Bounds on the magnetization of the site-dependent Hubbard model on the frustrated diamond chain at n = 1

Spin-½ electrons move on an infinite one-dimensional lattice with sites A, B and C in each cell. Each cell's bonds, with the far end's cell offset in brackets, are of two types:
  α (sides): A–B, A–C, B–A(1), C–A(1), with t = 1
  β (short diagonals): B–C, with t = 0.3
Coordination numbers are 4 for A, and 3 for B and C.

  H = −Σ_bonds t T_ij + Σ_sites U d_i,

with T_ij = Σ_σ (c†_iσ c_jσ + h.c.), n_i = n_i↑ + n_i↓ and d_i = n_i↑ n_i↓. Here U = 4 on A; U = −4 on B and C. There is n = 1 electron per site. Let m be twice the total Sᶻ per site, and e(m) the lowest energy per site at that m. How large can m be in a ground state, with and without a field term −b m?

Bounds are rounded outwards (lower ones down, upper ones up), the lines' intercepts down and trial values Φ up. Percentages come from the printed numbers, and the percentage of saturation is rounded up.

Lower bounds come from Anderson's argument. In a symmetry-averaged state equivalent terms have equal means, so one cell of H − μ Σ n_i − 2bSᶻ has the same mean as any cluster operator h with the same total coefficient for each type of term. That mean is at least the lowest level of h over all particle numbers. The equivalent sites are B ~ C. The coefficients are optimized on the sites A0 B0 C0 A1, and then on A0 B0 C0 A1 B1 C1 A2 B2, there with T_ij and S_i·S_j allowed on further pairs (S_i the spin at i), in 37 s a point. Sites are named by position, so B1 is site B of cell 1. Upper bounds are from matrix-product states of bond dimension up to 56. The gap between the two is given relative to the energy 0.4843 that the lowest trial state gains over uncorrelated sites, filled at random so as to minimize just the on-site terms. These have energy −2.0000.

At m = 1/9, with sites numbered from 1 as listed, the coefficients on four sites, at μ = −1.958 and b = 1.071, round to
  h = −4(T_12 + T_13 + T_24 + T_34)/4 − 0.3 T_23 + 4(d_1 + d_4)/2 − 8(d_2 + d_3)/2 + 1.958(n_1 + n_4)/2 + 3.916(n_2 + n_3)/2 − 2.142(Sᶻ_1 + Sᶻ_4)/2 − 4.284(Sᶻ_2 + Sᶻ_3)/2.
With 0, 1, 2, … electrons the lowest levels are about 0.00, −1.49, −2.138, −2.138, −2.139, −1.51, −0.01, 3.51, 7.75. The proved minimum gives e ≥ [−2.1389 − 1.958 × 3 + 1.071 × 1/3]/3 ≥ −2.5520.

At m = 7/9, the coefficients on four sites, at μ = −1.245 and b = 3.927, round to
  h = −4(T_12 + T_13 + T_24 + T_34)/4 − 0.3 T_23 + 4(d_1 + d_4)/2 − 8(d_2 + d_3)/2 + 1.245(n_1 + n_4)/2 + 2.49(n_2 + n_3)/2 − 7.854(Sᶻ_1 + Sᶻ_4)/2 − 15.708(Sᶻ_2 + Sᶻ_3)/2.
The levels are about 0.00, −4.32, −6.71, −8.046, −8.046, −8.046, −6.57, −1.99, 3.47. The proved minimum gives e ≥ [−8.0463 − 1.245 × 3 + 3.927 × 7/3]/3 ≥ −0.8728.

The table's other lower bounds, including all those on 8 sites, come from separate certificates that are not shown. Unless stated otherwise, what follows uses the better lower bound in each row. Full polarization is m = 1. Each certificate holds at every m, as a line of slope b below e(m).
m | lower bound, 4 sites | lower bound, 8 sites | upper bound | gap | the better bound's line
0 | −2.6649 | −2.4976 | −2.4843 | 2.7% | −2.4976 + 0.001m
1/9 | −2.5520 | −2.3976 | −2.3549 | 8.8% | −2.5271 + 1.165m
1/3 | −2.2398 | −2.1183 | −2.0861 | 6.6% | −2.642 + 1.571m
5/9 | −1.7074 | −1.5951 | −1.5546 | 8.4% | −3.1985 + 2.886m
2/3 | −1.2988 | −1.2525 | −1.2233 | 6.0% | −3.4179 + 3.248m
7/9 | −0.8728 | −0.8673 | −0.8450 | 4.6% | −3.8766 + 3.869m
The fully polarized state is a single product state, with e(1) = 0 exactly.

Without a field, no line may lie above a trial energy at the ground state's m. Here the state with m = 0 reaches −2.4843, so m ≤ (−2.4843 + 2.5271)/1.165 ≤ 0.04. That is 4% of saturation at most. By convexity and spin reversal e(0) is the minimum, so full polarization costs at least 0.0000 + 2.4843 = 2.4843 and at most 0.0000 + 2.4976 = 2.4976 per site. To beat the state with m = 7/9, saturation needs b ≥ (0.0000 + 0.8450)/(2/9) ≥ 3.802.

In a field, m minimizes e − bm. A line a + sm and a trial value Φ of e − bm then require a + (s − b)m ≤ Φ.
  At b = 0.8 the state with m = 0 reaches −2.4843, so m ≤ (−2.4843 + 2.5271)/(1.165 − 0.8) ≤ 0.12.
  At b = 1.5 the state with m = 1/3 reaches −2.5861, so m ≥ (−2.5861 + 2.5271)/(1.165 − 1.5) ≥ 0.17 and m ≤ (−2.5861 + 3.1985)/(2.886 − 1.5) ≤ 0.45.
  At b = 2.3 the state with m = 1/3 reaches −2.8527, so m ≥ (−2.8527 + 2.6420)/(1.571 − 2.3) ≥ 0.28 and m ≤ (−2.8527 + 3.1985)/(2.886 − 2.3) ≤ 0.60.
  At b = 3.1 the state with m = 2/3 reaches −3.2899, so m ≥ (−3.2899 + 3.1985)/(2.886 − 3.1) ≥ 0.42 and m ≤ (−3.2899 + 3.8766)/(3.869 − 3.1) ≤ 0.77.

Convexity also brackets the field that holds a given m between chords:
  m = 1/9: b ≥ (−2.3976 + 2.4843)/(1/9) ≥ 0.78 and b ≤ (−2.0861 + 2.3976)/(2/9) ≤ 1.41
  m = 1/3: b ≥ (−2.1183 + 2.4843)/(1/3) ≥ 1.09 and b ≤ (−1.5546 + 2.1183)/(2/9) ≤ 2.54
  m = 5/9: b ≥ (−1.5951 + 2.0861)/(2/9) ≥ 2.20 and b ≤ (−1.2233 + 1.5951)/(1/9) ≤ 3.35
  m = 2/3: b ≥ (−1.2525 + 1.5546)/(1/9) ≥ 2.71 and b ≤ (−0.8450 + 1.2525)/(1/9) ≤ 3.67
  m = 7/9: b ≥ (−0.8673 + 1.2233)/(1/9) ≥ 3.20 and b ≤ (0.0000 + 0.8673)/(2/9) ≤ 3.91